Chiral Rabi model with a Stark term: which of two sectors lies lower

A doublet (σz = ±1, σ₊ = σ₋† = |↑⟩⟨↓|) couples to untruncated oscillators a and b. In units of a's quantum,
H = a†a + 1.5b†b + 2.5σz + 0.5σz a†a + 0.2(aσ₊ + a†σ₋) + 0.2(b†σ₊ + bσ₋).
E₁ is the lowest energy among the states that H connects to |0,1,↓⟩ (no quanta in a, one in b), and E₂ the same for |0,2,↓⟩. Enclose E₂ − E₁.

Bounds are rounded outwards (lower ones down, upper ones up), and pivots are rounded down. Gaps come from the printed numbers.

First sector. aσ₊ annihilates |0,1,↓⟩, and b†σ₊ and a†σ₋ alternately generate |0,1,↓⟩, |0,2,↑⟩, |1,2,↓⟩, |1,3,↑⟩, |2,3,↓⟩, …. In this chain d(n) = ⟨n|H|n⟩ and β(n) = ⟨n−1|H|n⟩², counting sites from 0.
|j,j+1,↓⟩: d(2j) = j + 1.5(j+1) − 2.5 − 0.5j = 2j − 1, β(2j) = 0.04j.
|j,j+2,↑⟩: d(2j+1) = j + 1.5(j+2) + 2.5 + 0.5j = 3j + 5.5, β(2j+1) = 0.04(j+2).
Thus d = −1, 5.5, 1, 8.5, 3, 11.5, 5, 14.5, … and β = 0, 0.08, 0.04, 0.12, 0.08, 0.16, 0.12, 0.2, ….

Second sector. aσ₊ annihilates |0,2,↓⟩, and b†σ₊ and a†σ₋ alternately generate |0,2,↓⟩, |0,3,↑⟩, |1,3,↓⟩, |1,4,↑⟩, |2,4,↓⟩, ….
|j,j+2,↓⟩: d(2j) = j + 1.5(j+2) − 2.5 − 0.5j = 2j + 0.5, β(2j) = 0.04j.
|j,j+3,↑⟩: d(2j+1) = j + 1.5(j+3) + 2.5 + 0.5j = 3j + 7, β(2j+1) = 0.04(j+3).
Thus d = 0.5, 7, 2.5, 10, 4.5, 13, 6.5, 16, … and β = 0, 0.12, 0.04, 0.16, 0.08, 0.2, 0.12, 0.24, ….

In the first sector, ψ = (20, −1) has Σψ² = 401 and Σdψ² = −400 + 5.5 = −394.5, and the links subtract 2(20√0.08) ≥ 11.31, so ⟨H⟩ ≤ (−394.5 − 11.31)/401 ≤ −1.011. For any weight q > 0, a link can lower the energy by at most qψ(n)² + (β/q)ψ(n−1)², by a completed square. So H ≥ diag R, with R(n) = d(n) − q(n) − β(n+1)/q(n+1) and q(0) = 0. In the second sector, q(2j) = 1.6j and q(2j+1) = 1.6(j+3) give
R(2j) = 2j + 0.5 − 1.6j − 0.025 = 0.4j + 0.475,
R(2j+1) = 3j + 7 − 1.6(j+3) − 0.025 = 1.4j + 2.175.
Beyond site 3, R(n) ≥ R(4) = 1.275 ≥ x = 0.48, so there the pivots of H − x, eliminated inwards by p(n) = d(n) − x − β(n+1)/p(n+1), are at least q(n). From q(4) = 3.2, rounding down:
p(3): 9.52 − 0.08/3.2 → 9.495
p(2): 2.02 − 0.16/9.495 → 2.003
p(1): 6.52 − 0.04/2.003 → 6.5
p(0): 0.02 − 0.12/6.5 → 0.001
All are positive, so E₂ ≥ 0.48 > −1.011 ≥ E₁.

Conversely, for E₂, ψ = (20, −1) has Σψ² = 401 and Σdψ² = 200 + 7 = 207, and the links subtract 2(20√0.12) ≥ 13.85, so ⟨H⟩ ≤ (207 − 13.85)/401 ≤ 0.482. For E₁, q(2j) = 1.6j and q(2j+1) = 1.6(j+2) give
R(2j) = 2j − 1 − 1.6j − 0.025 = 0.4j − 1.025,
R(2j+1) = 3j + 5.5 − 1.6(j+2) − 0.025 = 1.4j + 2.275.
Beyond site 3, R(n) ≥ R(4) = −0.225 ≥ x = −1.014, and from q(4) = 3.2:
p(3): 9.514 − 0.08/3.2 → 9.489
p(2): 2.014 − 0.12/9.489 → 2.001
p(1): 6.514 − 0.04/2.001 → 6.494
p(0): 0.014 − 0.08/6.494 → 0.001
Hence 1.491 ≤ E₂ − E₁ ≤ 0.482 + 1.014 = 1.496.

With more digits, and the two gaps' sum relative to the splitting of about 1.49:
last site kept | E₁ | E₂ | both gaps/splitting | decided | time
1 | [−1.012332, −1.012284] | [0.481519, 0.481591] | 8.1e-5 | yes | 6 ms
2 | [−1.01232249, −1.01232201] | [0.48153391, 0.48153463] | 8.1e-7 | yes | 6 ms
3 | [−1.0123222535, −1.0123222528] | [0.4815341489, 0.4815341502] | 1.3e-9 | yes | 6 ms
So 1.4938564017 ≤ E₂ − E₁ ≤ 1.4938564037 from the last row, against 1.5 without the coupling. The last row's upper states have ⟨a†a⟩ ≈ 1.90e-5, ⟨b†b⟩ ≈ 1.00 and ⟨σz⟩ ≈ −0.996, against ⟨a†a⟩ ≈ 2.83e-5, ⟨b†b⟩ ≈ 2.00 and ⟨σz⟩ ≈ −0.994 (uncertified).

With the couplings scaled by λ:
λ | E₂ − E₁
0.25 | [1.499, 1.500]
0.5 | [1.498, 1.499]
0.75 | [1.496, 1.497]
1 | [1.493, 1.494]
1.25 | [1.490, 1.491]
1.5 | [1.486, 1.487]
2 | [1.475, 1.476]